Error bounds on the dipole moment μ_z of quinolizinium

Quinolizinium, C₉H₈N⁺, has the SMILES c1cc[n+]2ccccc2c1, whose order numbers its heavy atoms. It is held planar, with these (y, z) in Å and their images under y → −y: C1 (−2.43, 0.70), C2 (−2.39, −0.72), C3 (−1.20, −1.37), N4 (0, −0.67), C8 (1.25, 1.40), C9 (0, 0.73). Hydrogens lie on the outer bisectors, with C–H = 1.09 Å. Ĥ is the Coulomb Hamiltonian of 8 of its 10 valence π electrons (60 electrons in all are frozen) in 8 orbitals: π₂² π₃² π₄² π₅² of Hartree–Fock (RHF) in 6-31G, and the lowest 4 of the 5 virtual π combinations closest to the STO-3G space. Its rounded integrals define a finite-basis problem, not the continuum one. Energies are in mEh, with totals counted from E(RHF) = −399.564 Eh. The Fock levels are π₂ −633 (18% each on C2 and C6), π₃ −611 (21% each on C10 and C8), π₄ −540 (22% each on C2 and C6), π₅ −477 (19% each on C10 and C8), π₆ −40 (24% on C9), π₇ −16, π₈ 78 (16% each on C3 and C5) and π₉ 190 (19% each on C1 and C7). Percentages are uncertified weights of orbitals on atoms and, below, of vectors in excitations i → a of the RHF determinant (only the largest are listed).

ψ is the lowest of 900 ¹A₁ states (in C₂v), and A is the dipole moment μ_z, Σqz over all charges q, about the centre of nuclear charge (in D). Operators are projected on these states. Atomic orbitals are the valence STO-3G functions, projected on all valence π orbitals, inactive ones included, and Löwdin-orthogonalized. Enclose ⟨A⟩ in ψ from the means E, a and standard deviations σ, Δ of Ĥ, A in trial states φ: configuration interaction with at most a given number of unpaired electrons, the seniority. A sharp floor under the second level may be used. Bounds are rounded outwards. Widths are taken from the printed bounds; other table entries, intermediate steps and diagnostics use unrounded values.

As an exception, ratios quoted in the text come from the printed numbers. Bounds on sin θ are rounded up, and the worst-case cos θ down.

The one-electron matrix of A has the rounded eigenvalues −6.77, −4.6, −3.48, −3.08, 1.98, 3.53, 4.55, 6.59, and the frozen electrons add 2.01. Filling the unrounded ones from either end with 4 pairs gives A₋ = −33.9 ≤ A ≤ A₊ = 35.4. Shell by shell, RHF gives 2.014 (frozen electrons) + 2×0.759 (π₂) − 2×3.077 (π₃) + 2×1.655 (π₄) − 2×0.742 (π₅) ≈ −0.80. The determinant's Δ² = 2×3.44² (π₄ → π₆) + 2×3.43² (π₅ → π₇) + 2×2.71² (π₃ → π₈) + … ≈ 7.90², and its σ² = 243² is 8.7% π₄ π₅ → π₆ π₇, 7.5% π₂ π₅ → π₇ π₉ and 6.3% π₃ π₅ → π₇ π₈. The second ¹A₁ level (46% π₅ → π₇), rounded down, is β = 202. A verified Cholesky factorization of Ĥ − β plus a rank-one term proves that only ψ lies below it (this step needs the whole matrix, and is not timed below).

Write ψ = φ cos θ + χ sin θ, with χ ⊥ φ. Any admixture of levels above β adds to the spread of φ's energy, so (Temple, Eckart) tan θ ≤ σ/(β − E), which for seniority 0 is 210.7/(202 + 23.4): at worst, sin θ = 0.683 and cos θ = 0.7304. If B ⪰ 0 has mean b in φ, Cauchy–Schwarz gives ⟨B⟩ ≥ ⟨ψ|B|φ⟩²/b ≥ (b cos θ − Δ sin θ)²/b for a positive bracket (Weinhold). Here a = −0.79 and Δ = 7.522. For B = A + 33.9 the bracket is 33.11×0.7304 − 7.522×0.683 = 19.05, so ⟨A⟩ ≥ −33.9 + 19.05²/33.11 ≈ −23.0. For B = 35.4 − A the bracket is 36.19×0.7304 − 7.522×0.683 = 21.30, so ⟨A⟩ ≤ 35.4 − 21.30²/36.19 ≈ 22.9.

The same steps for each trial state, with the milliseconds taken to find it, give:
φ | dimension | ms | E | σ | a | Δ | sin θ ≤ | lower | upper
RHF | 1 | <0.1 | 0.0 | 243 | −0.80 | 7.90 | 0.770 | −27.1 | 27.4
seniority 0 | 70 | 0.6 | −23.4 | 211 | −0.79 | 7.52 | 0.683 | −23.0 | 22.9
seniority 2 | 310 | 4 | −25.6 | 209 | −0.75 | 7.51 | 0.676 | −22.6 | 22.6
seniority 4 | 766 | 43 | −76.2 | 39.5 | −0.66 | 6.59 | 0.141 | −3.2 | 1.9
seniority 6 | 886 | 77 | −76.7 | 28.0 | −0.68 | 6.57 | 0.101 | −2.4 | 1.0

Every interval contains the RHF value, −0.796, so the direction of the correlation shift is not decided. The sign of ⟨A⟩ is left open. The width at seniority 6 is 29 times 0.116, the distance from RHF's −0.796 to the uncertified true −0.680.

Diagonalization (uncertified) gives E₀ = −77.13 and ⟨A⟩ = −0.680, and locates the slack. For some of the trial states, the table compares the bound on sin θ that an exact E₀ would allow with the true value, and then shows what the error χ is made of and how much it changes ⟨A⟩:
φ | E − E₀ | Eckart's √((E − E₀)/(β − E₀)) | true sin θ | χ | unsigned cosine of χ and (A − a)φ | linear term, sin 2θ ⟨χ, Aφ⟩ | ⟨A⟩ − a
seniority 0 | 54 | 0.44 | 0.26 | 94% doubles | 0.024 | 0.092 | 0.11
seniority 2 | 52 | 0.43 | 0.26 | 94% doubles | 0.011 | 0.040 | 0.068
seniority 4 | 0.98 | 0.060 | 0.027 | 58% quadruples | 0.050 | −0.018 | −0.017
seniority 6 | 0.44 | 0.040 | 0.017 | 96% quadruples | 0.0036 | −0.00077 | −0.00042

At seniority 2, the bound on sin θ is 2.6 times the truth: it allows for an error only 279 above E₀, while the root-mean-square excitation is 842. For seniority 2, (A − a)φ is 95% singles and χ mainly doubles, and taking the two as parallel overstates the linear term 91-fold.

With seniority 6's sin θ ≤ 0.101, other observables are bounded too:
observable | range | RHF | a | Δ | lower | upper
quadrupole moment Θ_xx, ½Σq(3x² − r²) over all charges q, about the centre of nuclear charge (in ea₀²) | [−41, 4.9] | −21.7 | −21.4 | 6.26 | −22.9 | −19.9
π population of N4, the number of electrons in its atomic orbital | [0.968, 1.859] | 1.416 | 1.409 | 0.290 | 1.348 | 1.470